Where are the electrons of Es⁵⁺?

The einsteinium ion Es⁵⁺ has 94 electrons and a fixed nucleus, with H = Σᵢ(−½∇ᵢ² − 99/rᵢ) + W (continuum, nonrelativistic, atomic units), where W sums 1/rᵢⱼ over 4371 pairs. Let n count the electrons within R of the nucleus. Bound ⟨n⟩ in an exact ground state, of energy E, for R = 0.02, 0.068, 0.18, 0.48 and 2.1 bohr.

Bounds are rounded outwards (lower ones down, upper ones up). The gap and percentages come from the printed numbers.

The Hartree–Fock determinant [Rn] 5f⁸ ⁷F gives E ≤ −30539. So for any number t, a lower bound L on H + tn gives, in the ground state, t⟨n⟩ ≥ L − E ≥ L + 30539. Smearing the 94 electrons to Gaussians of width s lowers their repulsion, and their difference from a screening charge (charges q shaped like exp(−r²/a²)) has a positive Coulomb energy. Dropping that square gives Onsager's inequality W ≥ Σᵢu(rᵢ) − D, with u(r) = maxₛ[Σq erf(r/√(a² + s²))/r − 1/(√(2π)s)] and D = ΣΣqq′/√(π(a² + a′²)). That leaves independent electrons, whose lowest levels we add up. At t = 0, (q, a) = (3.6, 0.021), (14.6, 0.076), (37.1, 0.23), (37.4, 0.72) gives D ≤ 11588.87 (the unrounded sum of self-energies near 246, 1119, 2387, 775 and cross terms near 752, 653, 211, 2523, 851, 2071). At a few radii, with one term for each Gaussian and the smeared electron's self-energy last, adding the terms as rounded:

r | best s | u(r) | screened charge 99 − ru
0.01 | 0.011 | 162 + 213 + 182 + 59 − 36 = 580 | 93.2
0.03 | 0.016 | 107 + 202 + 181 + 59 − 25 = 524 | 83.3
0.1 | 0.034 | 36.0 + 132.9 + 169.5 + 58.2 − 11.7 = 384.9 | 60.5
0.3 | 0.081 | 12.0 + 48.7 + 113.5 + 55.1 − 4.9 = 224.4 | 31.7
1 | 0.28 | 3.60 + 14.60 + 37.10 + 34.89 − 1.42 = 88.77 | 10.2
3 | 1.2 | 1.20 + 4.86 + 12.36 + 12.44 − 0.33 = 30.53 | 7.4

Lower bounds on the filled levels of −½∇² − 99/r + u are 1s² −4336.30, 2s² −771.31, 2p⁶ −750.34, 3s² −203.03, 3p⁶ −192.10, 3d¹⁰ −171.13, 4s² −55.84, 4p⁶ −50.55, 4d¹⁰ −40.50, 4f¹⁴ −26.43, 5s² −14.56, 5p⁶ −12.36, 5d¹⁰ −8.40, 6s² −4.25, 5f¹⁴ −3.61, so E ≥ −19423.54 − 11588.87 ≥ −31013. That gap, 474 or 1.6% of the upper bound's size, gets divided by t, so t can't be small, while a large t distorts the atom.

The term tn is a barrier of radius R for t > 0, which bounds the count from below, and a well for t < 0, which bounds it from above. The screening is refitted each time. The table has the best t tried from a round series, and, if that gives information, a smaller and a larger one.

R | t | L | count
0.02 | 1000 | −29120 | ≥ 1.4
0.02 | 2000 | −27420 | ≥ 1.5
0.02 | 5000 | −23773 | ≥ 1.3
0.02 | −1000 | −33114 | ≤ 2.6
0.02 | −2000 | −35458 | ≤ 2.5
0.02 | −5000 | −44732 | ≤ 2.9
0.068 | 200 | −29100 | ≥ 7.1
0.068 | 500 | −26593 | ≥ 7.8
0.068 | 1000 | −23636 | ≥ 6.9
0.068 | −150 | −32581 | ≤ 13.7
0.068 | −300 | −34277 | ≤ 12.5
0.068 | −700 | −39549 | ≤ 12.9
0.18 | 70 | −29080 | ≥ 20.8
0.18 | 150 | −27085 | ≥ 23.0
0.18 | 300 | −24281 | ≥ 20.8
0.18 | −70 | −33151 | ≤ 37.4
0.18 | −150 | −35919 | ≤ 35.9
0.18 | −300 | −41990 | ≤ 38.2
0.48 | 20 | −29826 | ≥ 35.6
0.48 | 50 | −28207 | ≥ 46.6
0.48 | 100 | −26148 | ≥ 43.9
0.48 | −20 | −32255 | ≤ 85.8
0.48 | −50 | −34294 | ≤ 75.1
0.48 | −100 | −38426 | ≤ 78.9
2.1 | 15 | −29766 | ≥ 51.5
2.1 | 30 | −28692 | ≥ 61.5
2.1 | 70 | −26294 | ≥ 60.6
2.1 | −700 | −96810 | ≤ 94.7 (no information)

For the barrier of height 500 and radius 0.068, (q, a) = (2.9, 0.02), (13.9, 0.088), (36, 0.23), (40.4, 0.7) gives D ≤ 10843.19 and, per electron, the lower bounds 1s² −3896.27, 2s² −553.53, 2p⁶ −468.23, 3s² −161.84, 3d¹⁰ −154.68, 3p⁶ −145.39, 4s² −45.30, 4p⁶ −39.66, 4d¹⁰ −35.45, 4f¹⁴ −29.66, 5s² −11.18, 5p⁶ −9.10, 5d¹⁰ −6.64, 5f¹⁴ −3.49, 6s² −3.37, so H + tn ≥ −15749.06 − 10843.19 ≥ −26593. Hence ⟨n⟩ ≥ (−26593 + 30539)/500 ≥ 7.8.

For the well of depth 300 and radius 0.068, (q, a) = (3.4, 0.02), (15.9, 0.068), (37.7, 0.23), (35.6, 0.74) gives D ≤ 12167.82 and, per electron, the lower bounds 1s² −4597.83, 2p⁶ −964.64, 2s² −948.04, 3s² −219.45, 3p⁶ −206.73, 3d¹⁰ −201.27, 4s² −59.39, 4p⁶ −53.74, 4d¹⁰ −47.87, 4f¹⁴ −24.28, 5s² −15.79, 5p⁶ −13.47, 5d¹⁰ −10.39, 6s² −4.58, 6p⁶ −3.86, 5f⁸ −3.57, so H + tn ≥ −22108.58 − 12167.82 ≥ −34277. Hence ⟨n⟩ ≤ (−34277 + 30539)/(−300) ≤ 12.5.

Taking the best rows, and that the count lies between 0 and 94:

R | subshells with ⟨r⟩ < R | determinant's count | certified count | enclosed charge 99 − ⟨n⟩
0.02 | 1s | 2.0 | 1.5 to 2.5 | 96.5 to 97.5
0.068 | 1s 2s 2p | 10.0 | 7.8 to 12.5 | 86.5 to 91.2
0.18 | 1s 2s 2p 3s 3p 3d | 28.5 | 23.0 to 35.9 | 63.1 to 76.0
0.48 | 1s 2s 2p 3s 3p 3d 4s 4p 4d 4f | 60.0 | 46.6 to 75.1 | 23.9 to 52.4
2.1 | 1s 2s 2p 3s 3p 3d 4s 4p 4d 4f 5s 5p 5d 5f 6s 6p | 92.9 | 61.5 to 94.0 | 5.0 to 37.5

The intervals span 50%, 47%, 45%, 48% and 35% of the determinant's counts. On average at most 32.5 electrons lie beyond 2.1 bohr.